The mixture A₂₀B₄ in a one-dimensional trap, with contact forces

20 bosons A of mass 1 and four bosons B of mass 2 move in ℝ, each with p²/2m + ½mx² (ħ = ω = 1). A pair at distance r has V = −0.2δ(r) for AA, V = 0.2δ(r) for AB and V = 0 for BB. E is the ground-state energy.

Bounds, including those on the pairs' levels, are rounded outwards (lower ones down, upper ones up). The gap and percentages come from the printed numbers.

The total mass is 20 + 8 = 28. Post's identity makes H − 1/2 a sum of pair terms ½wp² + ½kr² + V, with k = mm′/28 and w = (m + m′)²/(28mm′). For gδ(r) the lowest level is η√(wk), where 2Γ(¾ − η/2)/Γ(¼ − η/2) = −γ and γ = g/(w³k)^¼.
pair | number | k | w | √(wk) | γ | η | level ≥
AA | 190 | 1/28 | 1/7 | 0.07143 | −1.9799 | −1.9013 | −0.1359
AB | 80 | 1/14 | 9/56 | 0.10714 | 1.52413 | 1.00836 | 0.1080
BB | 6 | 1/7 | 1/7 | 0.1429 | 0 | 0.5000 | 0.0714
So E ≥ 0.5 − 190 × 0.1359 + 80 × 0.1080 + 6 × 0.0714 = −16.2526.

The internal kinetic energy of A₂₀ and B₄ can be reshared, since any normalized mix of pᵢ − P/N, pⱼ − P′/N′ and two species' relative momentum is conjugate to r, with P and P′ their total momenta. A share s from N bosons of total mass M gives like pairs w = 4s/M, and n unlike pairs √w = Σ√(s(N − 1)²/Mn) + √((M + M′)²/28MM′n). A gives 0.964 (was 5/7) to AA and 0.036 (was 2/7) to AB; B gives 0.878 (was 5/7) to AB and 0.122 (was 2/7) to BB (40 ms to optimize).
pair | w, rounded down | √(wk) | γ | η | level ≥
AA | 0.964 × 1/5 ≥ 0.19280 | 0.08298 | −1.5812 | −1.1650 | −0.0967
AB | [√(0.036 × 361/1600) + √(0.878 × 9/640) + √(7/3200)]² ≥ 0.061510 | 0.06628 | 3.132 | 1.1991 | 0.0794
BB | 0.122 × 1/2 ≥ 0.061000 | 0.09335 | 0 | 0.5000 | 0.0466
Now E ≥ 0.5 − 190 × 0.0967 + 80 × 0.0794 + 6 × 0.0466 = −11.2414.

From above take exp(−½Σar²), with a = 0.148 for AA, 0.0105 for AB and 0.222 for BB. A pair has ⟨r²⟩ = (1/2)R and ⟨δ⟩ = 1/√(πR), where R is its resistance in a network of conductances a. Modes within A have stiffness 20 × 0.148 + 4 × 0.0105 = 3.002 and within B have stiffness 20 × 0.0105 + 4 × 0.222 = 1.098. Energies are rounded up.
pair | R | (1/4)a(1/m + 1/m′) | (1/4)kR | ⟨V⟩ | all such pairs
AA | 2/3.002 ≈ 0.6662 | 0.0740 | 0.0060 | −0.1382 | −11.0580
AB | (19/20)/3.002 + (3/4)/1.098 + 1/0.8400 ≈ 2.190 | 0.0040 | 0.0392 | 0.0763 | 9.5600
BB | 2/1.098 ≈ 1.821 | 0.0555 | 0.0651 | 0 | 0.7236
With the centre of mass, E ≤ −0.2744.

So −11.2414 ≤ E ≤ −0.2744. The gap 10.9670 is 34% of the trial state's Σ|⟨V⟩| = 32.4, and resharing closed 31% of Post's. Gaussians of the unrounded widths overshoot the reshared levels by totals of 7.0012 for AA, 3.4497 for AB and 0.1612 for BB, leaving 0.3549 for the trial state's extra kinetic energy and rounding. Attraction wins, as E is below the free 12. Without the trap this state has internal energy −5.441 or less, so some of the atoms bind by themselves.

Changing only AB gives:
V for AB | A's share to AB | Post | reshared | upper
−0.2δ(r) | 0.21 | −34.077 | −32.808 | −20.334
0.1δ(r) | 0.022 | −17.829 | −12.153 | −3.664
0.4δ(r) | 0.053 | −14.677 | −10.476 | 5.092